Extinction rate of a population with double branching, death by isolation and triplet annihilation

Each site of an infinite chain is empty (0) or holds a particle (1). Strings of adjacent sites change as follows:
1 → 0 at rate 1
010 → 111 at rate 1.5
010 → 000 at rate 1
111 → 000 at rate 1
Bound the gap α above the empty state: the supremum of the rates at which the mean particle number decays exponentially from every finite start.

Bounds are rounded outwards (lower ones down, upper ones up). The percentage width comes from the printed bounds.

Let [w] count the occurrences of a pattern w, with * for any site, and let a prime denote the expected rate of change. Empty sites can be eliminated, as in [10] = [1] − [11]. Then
[1]′ = [1] − 4[11] − [111]
[11]′ = 3[1] − 8[11] + 3[1*1] − 2[111] − 1.5[1*11] − 1.5[11*1] + [1111]
[111]′ = 1.5[1] − 3[11] + 3[1*1] − 5.5[111] − 2[1111] − 3[11*11] + [11111]

Lower bounds. These equations need not close. It is enough to find a combination F, at least a multiple of the particle number, with F′ ≤ −γF in every finite configuration; then α ≥ γ.
- F = [1] has F′ = [1] − 4[11] − [111]. On the configurations 1, 11, 101, 111, 1001, 1011, 1101, 1111, −F′/F is −1.00, 1.00, −1.00, 2.00, −1.00, 0.33, 0.33, 2.50. In general −F′ + F = 4[11] + [111] ≥ 0, which does not show decay.
- F = 20[1] − 11[11] = 9[1] + 11[01] has F′ = −13[1] + 8[11] − 33[1*1] + 2[111] + 16.5[1*11] + 16.5[11*1] − 11[1111]. On the configurations 1, 11, 101, 111, 1001, 1011, 1101, 1111, −F′/F is 0.65, 0.62, 1.48, 1.42, 0.65, 0.97, 0.97, 1.45. In general −F′ − 0.62F = 0.01[1] + 0.59[010] + 8.41[111] + 16.5[0101] + 22[0111] + 16.5[1010] ≥ 0, so α ≥ 0.62.
- F = 15[1] − 8[11] − [111] = 6[1] + 9[01] + [011] has F′ = −10.5[1] + 7[11] − 27[1*1] + 6.5[111] + 12[1*11] + 12[11*1] − 6[1111] + 3[11*11] − [11111]. On the configurations 1, 11, 101, 111, 1001, 1011, 1101, 1111, −F′/F is 0.70, 0.64, 1.60, 1.36, 0.70, 1.07, 1.07, 1.29. In general −F′ − 0.63F = 0.07[1] + 0.98[010] + 0.15[111] + 12[0101] + 20[0111] + 15[1010] + 3[01011] + 2[01111] ≥ 0, so α ≥ 0.63.

Upper bounds. Ending the process once its particles span more than 3 sites only speeds the decay. The shapes 1, 11, 101, 111 then have the generator G = [[−3.5,0,0,1.5], [2,−2,0,0], [4,0,−7,0], [0,2,1,−4]]. The vector f = (15, 32, 10, 25) has −Gf = (15, 34, 10, 26) ≤ 1.07f, so α ≤ 1.07. Widths 2, 4, 6, 9, 12 with f optimized give 2.00, 0.941, 0.9157, 0.91238, 0.912289 (the last in 4 s).

An F with F′ ≥ −γF likewise gives α ≤ γ. Linear programs over the patterns up to each length, verified in integers, give:
length | α ≥ | α ≤ | seconds
1 | fails (≈ −1.0) | 4.00 | 0.2
2 | 0.627 | 2.00 | 0.2
3 | 0.657 | 1.41 | 0.2
4 | 0.894 | 1.13 | 0.2
5 | 0.9062 | 0.962 | 0.4
6 | 0.91197 | 0.924 | 0.7
8 | 0.912270 | 0.91326 | 15

So 0.912270 ≤ α ≤ 0.912289, a width of 0.0021% of the upper bound. Of the lengths tried, 2 is the first to prove exponential extinction.